Boundary terms in a cluster bound for the periodic Anderson model on the chain at n = 2

Spin-½ electrons move on an infinite one-dimensional lattice. Each site i also has a second orbital, labelled i′. The bonds are j–(j+1). Each site has two bonds.

  H = −Σ_bonds t T_ij + Σ_sites [U₂ d_i′ − v T_ii′],

with T_ij = Σ_σ (c†_iσ c_jσ + h.c.), n_i = n_i↑ + n_i↓ and d_i = n_i↑ n_i↓. Here t = 1, U₂ = 4 and v = 1. There are n = 2 electrons per site, and e is the ground-state energy per site.

Take 3 consecutive sites, numbered 1 to 3. Which equalities between the means of equivalent operators raise its lower bound on e most, starting from equal weights?

Bounds are rounded outwards (lower ones down, upper ones up). Gaps and percentages come from the printed numbers.

Averaging a ground state over the lattice's symmetries keeps its energy and gives equivalent terms equal means. So if a cluster operator h has the same total coefficient, for each type of term, as one cell of H − μ Σ (n_i + n_i′), then e − 2μ = ⟨h⟩, which is at least the lowest level λ of h over all sectors of particle number and Sᶻ. Each bound has its own best μ, and a cluster's means refer to a mixture of the lowest states of h with the right density. The cluster has the bonds 12 23. Equal weights give
  h = −(1/3)(T_11′ + T_22′ + T_33′) − 0.5(T_12 + T_23) + (4/3)(d_1′ + d_2′ + d_3′) − μ[(1/3)(n_1 + n_1′ + n_2 + n_2′ + n_3 + n_3′)],
and e ≥ −2.2039 at μ ≈ 1.13. The largest sector has 400 states. Some of the means that should agree are (uncertified)
  T_11′ 1.356, T_22′ 1.028;
  n_1 1.283, n_2 1.135;
  n_1′ 0.736, n_2′ 0.829.

Upper bounds come from trial states. Uncorrelated sites, filled at random so as to minimize just the on-site terms, have energy about −1.6039. A Hartree–Fock state in a doubled cell (local spins up to 0.31 per orbital, hardly any net spin) gives e ≤ −1.8852. Matrix-product states of bond dimension 16, 40 and 100 give e ≤ −2.0078, −2.0101 and −2.0102. A gap is the distance from a lower bound to −2.0102, relative to the energy −1.6039 + 2.0102 = 0.4063 gained over the uncorrelated sites.

If operators F and G are equivalent in the lattice, a multiple of F − G may be added to h, and the best one forces ⟨F⟩ = ⟨G⟩. Below, operators are averaged over the permutations generated by (1 3). We write S_i for the spin at i, X_ij = Σ_σ (c†_iσ c_jσ + h.c.) n_i,−σ, Y_ij = Σ_σ (c†_iσ c_jσ + h.c.)(n_i,−σ − n_j,−σ)², S_ij = ½ c†_i σ c_j + h.c. (σ being the Pauli matrices) and R_kij = c†_k↑ c†_k↓ (c_i↓ c_j↑ + c_j↓ c_i↑) + h.c. For the five types of operator whose means disagree most, among simple ones on up to three orbitals, imposing just the most violated relation gives
  Y_11′ − Y_22′, with mean 0.411: e ≥ −2.1267;
  n_2′ T_11′ − n_1′ T_22′, with mean 0.369: e ≥ −2.1822;
  T_11′ − T_22′, with mean 0.328: e ≥ −2.1605;
  X_11′ − X_22′, with mean 0.318: e ≥ −2.1330;
  n_2 T_11′ − n_1 T_22′, with mean 0.235: e ≥ −2.1974.
Each step below makes such trials and keeps the best, reoptimizing all coefficients.
step | F | G | ⟨F⟩, ⟨G⟩ before | both after | lower bound | its rise as a share of the starting gap
1 | Y_11′ | Y_22′ | 1.165, 0.754 | 1.059 | −2.1267 | 40%
2 | X_11′ | X_22′ | 0.946, 0.791 | 0.843 | −2.1083 | 9.5%
3 | S_1′·S_12′ | S_2′·S_1′2 | 0.351, 0.225 | 0.276 | −2.0932 | 7.8%
4 | X_12 | X_21 | 0.640, 0.543 | 0.582 | −2.0827 | 5.4%
5 | n_2′ T_12 | n_1′ T_12 | 0.750, 0.702 | 0.707 | −2.0819 | 0.4%
6 | R_11′2′ | R_21′2′ | −0.035, −0.073 | −0.060 | −2.0792 | 1.4%
7 | S_2·S_2′ | S_1·S_1′ | −0.244, −0.271 | −0.254 | −2.0778 | 0.7%
8 | n_2 d_1 | n_1 d_2 | 0.455, 0.429 | 0.440 | −2.0738 | 2.1%
9 | S_2·S_12′ | S_1·S_1′2 | −0.182, −0.206 | −0.192 | −2.0713 | 1.3%
10 | R_11′2 | R_212′ | 0.298, 0.282 | 0.290 | −2.0704 | 0.5%
11 | X_2′2 | X_1′1 | 0.341, 0.315 | 0.325 | −2.0694 | 0.5%
12 | d_2 T_1′2′ | d_1 T_1′2′ | −0.250, −0.261 | −0.263 | −2.0691 | 0.2%

At step 3 the largest mismatch, 0.183 between n_1 n_1′ n_2 and n_1 n_2 n_2′, would have gained 0.0070, against 0.0151 for the one kept. Steps 1, 2, 3, 4, 5, 6, 7, 8, 9, 10, 11 and 12 bring in operators that h did not contain. Rounded to three decimals, the final certificate, at μ = 0.621, adds to h
  0.145(Y_11′ − Y_22′) + 0.113(X_11′ − X_22′) + 0.19(S_1′·S_12′ − S_2′·S_1′2) + 0.193(X_12 − X_21) + 0.028(n_2′ T_12 − n_1′ T_12) + 0.094(R_11′2′ − R_21′2′) + 0.473(S_2·S_2′ − S_1·S_1′) + 0.291(n_2 d_1 − n_1 d_2) + 0.28(S_2·S_12′ − S_1·S_1′2) + 0.166(R_11′2 − R_212′) + 0.061(X_2′2 − X_1′1) + 0.051(d_2 T_1′2′ − d_1 T_1′2′).
With 0, 1, 2, … electrons the lowest levels are about 0.00, −1.05, −2.43, −2.90, −3.271, −3.311, −3.311, −3.311, −3.14, −2.16, −0.98, 0.25, 1.52. The proved minimum gives e ≥ −3.3114 + 0.621 × 2 = −2.0694. A separate certificate, not shown, has less rounded coefficients, and its own minimum over all particle numbers gives −2.0691.

Optimizing the weights of H's terms imposes 4 relations and gives −2.0892. Whole families (on any orbitals, primed or not), with P_ij = c†_i↑ c†_i↓ c_j↓ c_j↑ + h.c., add to that:
family | more relations | lower bound | share of that gap closed
+ n_k S_i·S_j | 6 | −2.0716 | 22%
+ S_i·S_j | 2 | −2.0721 | 22%
+ d_k S_i·S_j | 6 | −2.0727 | 21%
+ S_k·S_ij | 6 | −2.0729 | 21%
+ n_k T_ij | 6 | −2.0760 | 17%
+ n_i n_j | 2 | −2.0777 | 15%
+ n_k n_i n_j | 2 | −2.0783 | 14%
+ n_i d_j | 6 | −2.0787 | 13%
+ X_ij | 6 | −2.0799 | 12%
+ d_k T_ij | 6 | −2.0827 | 8.2%
+ d_i | 1 | −2.0847 | 5.7%
+ R_kij | 6 | −2.0849 | 5.4%
+ T_ij | 1 | −2.0850 | 5.3%
+ P_ij | 2 | −2.0863 | 3.7%
+ Y_ij | 2 | −2.0871 | 2.7%
+ d_i d_j | 2 | −2.0878 | 1.8%
+ the families on up to two orbitals together | 24 | −2.0673 | 28%
+ the families on up to three orbitals together | 62 | −2.0671 | 28%
The first eight families' largest mismatches at the optimized weights are n_1 S_2·S_2′ −0.294 against n_2 S_1·S_1′ −0.389; S_2·S_2′ −0.232 against S_1·S_1′ −0.300; d_1 S_2·S_2′ −0.070 against d_2 S_1·S_1′ −0.115; S_1′·S_12′ 0.323 against S_2′·S_1′2 0.206; n_2′ T_1′2 0.057 against n_1′ T_12′ −0.030; n_1 n_1′ 0.788 against n_2 n_2′ 0.761; n_1 n_1′ n_2 0.884 against n_1 n_2 n_2′ 0.807; n_1 d_2 0.400 against n_2 d_1 0.361.
The last row took 6 s from a warm start, and the twelve chosen relations reach 99% of its gain over their starting point.

The gap 0.0569 of the best bound splits among the terms of H by the difference of their uncertified means:
term | coefficient per site | mean in the bound | in the best trial state | part of the gap
d_i′ | 4 | 0.0311 | 0.0356 | 0.018
T_ii′ | −1 | 1.3073 | 1.3853 | −0.078
T_ij | −1 | 0.8841 | 0.7674 | 0.117

Result: −2.0671 ≤ e ≤ −2.0102, a gap of 14%. The lower bound comes from adding the families on up to three orbitals together, by a separate certificate that is not shown. The best mean-field energy found, −1.8852, is too high by 0.1250 to 0.1819.